A one-dimensional cluster A₂BC with contact forces

The real line holds two bosons A of mass 1, one particle B of mass 2 and one particle C of mass 2. H = Σpᵢ²/2mᵢ + Σgᵢⱼδ(xᵢ − xⱼ) over six pairs (ħ = 1), where g(AA) = −2, g(AB) = −1, g(AC) = 0 and g(BC) = −2. Is A₂BC stable, and where is the bottom E of its spectrum?

Decimal bounds, including those on the margin of stability, are rounded outwards (lower ones down, upper ones up). Percentages come from the printed bounds.

A pair of reduced mass μ has the cusp exp(−κ|x|), with κ = −μg: κ(AA) = 2 × 1/2 = 1, κ(AB) = 1 × 2/3 = 2/3, κ(AC) = 0 × 2/3 = 0 and κ(BC) = 2 × 1 = 2. So A₂ is bound at −½ × 1 × 2 = −1, AB is bound at −½ × 2/3 × 1 = −1/3 and BC is bound at −½ × 2 × 2 = −2.

Hall–Post: the internal kinetic energy is the sum of the pairs' relative ones with weights (mᵢ + mⱼ)/6, and each weight divides that pair's energy. That gives E ≥ −1/(1/3) − 2 × (1/3)/(1/2) − 2/(2/3) = −22/3 ≥ −7.3334.

Barta: E is at least the least Hψ/ψ of any positive ψ. The product ψ of the six cusps cancels every δ, and decays in each gap at the rate a = Σκ of the pairs spanning it. With vᵢ = −∂ᵢ ln ψ/mᵢ, the six orderings up to reflection have
ordering | a | v | Hψ/ψ = −Σ½mv² | probability
AABC | 5/3, 4/3, 2 | −5/3, 1/3, −1/3, 1 | −25/18 − 1/18 − 1/9 − 1 = −23/9 | 5/14
AACB | 5/3, 4/3, 10/3 | −5/3, 1/3, −1, 5/3 | −25/18 − 1/18 − 1 − 25/9 = −47/9 | 3/14
ABAC | 5/3, 11/3, 2 | −5/3, −1, 5/3, 1 | −25/18 − 1 − 25/18 − 1 = −43/9 | 10/77
ABCA | 5/3, 11/3, 5/3 | −5/3, −1, 1, 5/3 | −25/18 − 1 − 1 − 25/18 = −43/9 | 12/77
ACAB | 5/3, 11/3, 10/3 | −5/3, −1, 1/3, 5/3 | −25/18 − 1 − 1/18 − 25/9 = −47/9 | 6/77
BAAC | 10/3, 11/3, 2 | −5/3, −1/3, 5/3, 1 | −25/9 − 1/18 − 25/18 − 1 = −47/9 | 5/77
The least value, in AACB, ACAB and BAAC, proves E ≥ −47/9 ≥ −5.2223. The probabilities go as 1/Πa, and averaging gives E ≤ −29/7 ≤ −4.1428.

The v need not be a gradient. Squaring ∂ᵢ + mᵢvᵢ proves E ≥ −max Σ½mv² whenever the separation speeds of two neighbours, before and after their exchange, add up to at least −2g: 4 for AA, 2 for AB, 0 for AC and 4 for BC. The optimum rounds to this, with v reversed and negated in mirror images.
ordering | v | Σ½mv²
AABC | −2.08, −0.08, −0.35, 1.42 | 4.3053
AACB | −1.74, 0.26, −0.74, 1.49 | 4.3153
ABAC | −1.78, −0.84, 1.43, 1 | 4.31225
ABCA | −1.57, −0.97, 1.03, 1.46 | 4.30005
ACAB | −1.54, −0.85, 0.15, 1.55 | 4.32205
BAAC | −1.48, −0.42, 1.58, 0.89 | 4.3189
In AABC, for instance, AA has 2 × 2 = 4, AB has −0.27 + 2.27 = 2 with ABAC and BC has 1.77 + 2.23 = 4 with AACB. Hence E ≥ −4.32205.

For an upper bound, let the rate in a gap depend freely on the two groups that it separates: a = 1.7 for A–ABC, 3.2 for B–A₂C, 2.3 for C–A₂B, 1.7 for A₂–BC and 3.6 for AB–AC.
ordering | probability, rounded to sum to 1 | v | Σ½mv² | contacts Σga
AABC | 0.2924 | −1.7, 0, −0.3, 1.15 | 2.858 | −3.4 − 1.7 − 4.6 = −9.7
AACB | 0.2102 | −1.7, 0, −0.75, 1.6 | 4.568 | −3.4 − 6.4 = −9.8
ABAC | 0.1381 | −1.7, −0.95, 1.3, 1.15 | 4.515 | −1.7 − 3.6 = −5.3
ABCA | 0.1868 | −1.7, −0.95, 0.95, 1.7 | 4.695 | −1.7 − 7.2 = −8.9
ACAB | 0.0992 | −1.7, −0.95, 0.4, 1.6 | 4.988 | −3.2
BAAC | 0.0733 | −1.6, −0.4, 1.3, 1.15 | 4.808 | −3.2 − 7.2 = −10.4
The unrounded entries give E ≤ −4.2269, and sums of 3, 8 and 24 such functions, with identical particles told apart and then symmetrized, give −4.2429, −4.2566 and −4.2643 (1.2 s).

Against E ≤ −4.2643, relative gaps are 72% for Hall–Post, 22% for Barta and 1.1% for the unrounded v, whose bound is −4.3104 (10 ms). Uncertified, the optimum's multipliers (and the trial state) give probability 0.235 (0.267) to AABC, 0.225 (0.216) to AACB and 0.202 (0.197) to ABCA, the trial state's three likeliest orderings, while ⟨δ⟩ is 1.18 (1.17) for AA, 1.09 (1.06) for AB, 0.79 (0.83) for AC and 2.05 (2.04) for BC.

The same bound on the fragments gives thresholds of −3 for A₂ + BC, at least −2.3878 for A + ABC, at least −2.1672 for C + A₂B, at least −1.0001 for B + A₂C and −1/3 for AB + AC. So A₂BC is stable, by at least 1.2643 and at most 1.3104, against A₂ + BC.